A ring of 17 squares around 1/2 of a flux quantum

· A · · · ·
B C D E F ·
G ○ ○ ○ H ·
I J K L M N
· O P Q · ·

A flux f = 1/2 threads the hole ○, and the lettered unit squares are field-free, with Neumann walls. Bound the lowest eigenvalue λ₁ of the continuum magnetic Laplacian.

Bounds, including those on the difference between two levels, are rounded outwards (lower ones down, upper ones up). Gaps and that difference come from the printed bounds.

For an upper bound, let ψ have constant modulus, and let its phase change only across the strips from the hole to the outside: D, E, G and H of length 1; AC, JO, KP and LQ of length 2. They add like resistors, to Σ1/length = 6, so λ₁ ≤ π²/(17×6) ≤ 0.0968.

From below, split ψ into its means on the squares and a remainder, which costs at least π². That gives 1/λ₁ ≤ 1/a + 1/π², where a is the lowest level of the squares' graph Laplacian, with the phase π on IJ. Less 0.0412, that matrix has these Gaussian pivots:

square | neighbours | diagonal | pivot
A | C | 0.9588 | 0.959
B | C G | 1.9588 | 1.959
C | A B D | 2.9588 | 1.405
D | C E | 1.9588 | 1.247
E | D F | 1.9588 | 1.157
F | E H | 1.9588 | 1.095
G | B I | 1.9588 | 1.026
H | F M | 1.9588 | 0.994
I | G J | 1.9588 | 0.933
J | I K O | 2.9588 | 1.887
K | J L P | 2.9588 | 2.429
L | K M Q | 2.9588 | 2.547
M | H L N | 2.9588 | 1.508
N | M | 0.9588 | 0.296
O | J P | 1.9588 | 1.283
P | K O Q | 2.9588 | 1.265
Q | L P | 1.9588 | 0.00016

All 17 are positive, so a > 0.0412 and λ₁ ≥ 0.0410. On Crouzeix–Raviart triangles of diameter h:

h | edges | Liu's bound | linear Ritz | gap/Ritz | time
1 | 117 | 0.0456 | 0.0574 | 21% | 10 ms
1/2 | 438 | 0.0486 | 0.0533 | 8.8% | 20 ms
1/4 | 1692 | 0.0498 | 0.0518 | 3.9% | 40 ms
1/8 | 6648 | 0.05043 | 0.05118 | 1.5% | 0.1 s

Given Liu's bound on a higher level, Lehmann–Goerisch with quartic elements encloses two.

f | graph bound | given | λ₁ | λ₂ | strips' bound
1/12 | 0.00141 | λ₃ ≥ 0.303 | 0.001759 to 0.001760 | 0.1993 to 0.1995 | π²/3672 ≤ 0.00269
1/6 | 0.00565 | λ₃ ≥ 0.335 | 0.007010 to 0.007011 | 0.1716 to 0.1717 | π²/918 ≤ 0.0108
1/4 | 0.0125 | λ₃ ≥ 0.372 | 0.01565 to 0.01566 | 0.1425 to 0.1427 | π²/408 ≤ 0.0242
1/3 | 0.0220 | λ₃ ≥ 0.407 | 0.02744 to 0.02745 | 0.1154 to 0.1155 | 2π²/459 ≤ 0.0431
5/12 | 0.0332 | λ₃ ≥ 0.436 | 0.04137 to 0.04138 | 0.09208 to 0.09210 | 25π²/3672 ≤ 0.0672
1/2 | 0.0410 | λ₃ ≥ 0.448 | 0.05079 to 0.05080 | 0.07949 to 0.07951 | π²/102 ≤ 0.0968

At f = 1/2 they avoid crossing by 0.0286 to 0.0288, and the lower quartic state has these probabilities, in percent and uncertified:

   ·  0.7    ·    ·    ·    ·
 2.2  0.8  0.1  1.0  2.9    ·
 4.4    ○    ○    ○  5.4    ·
 7.0  8.9 10.0  9.5  8.2  8.4
   ·  9.9 10.3 10.3    ·    ·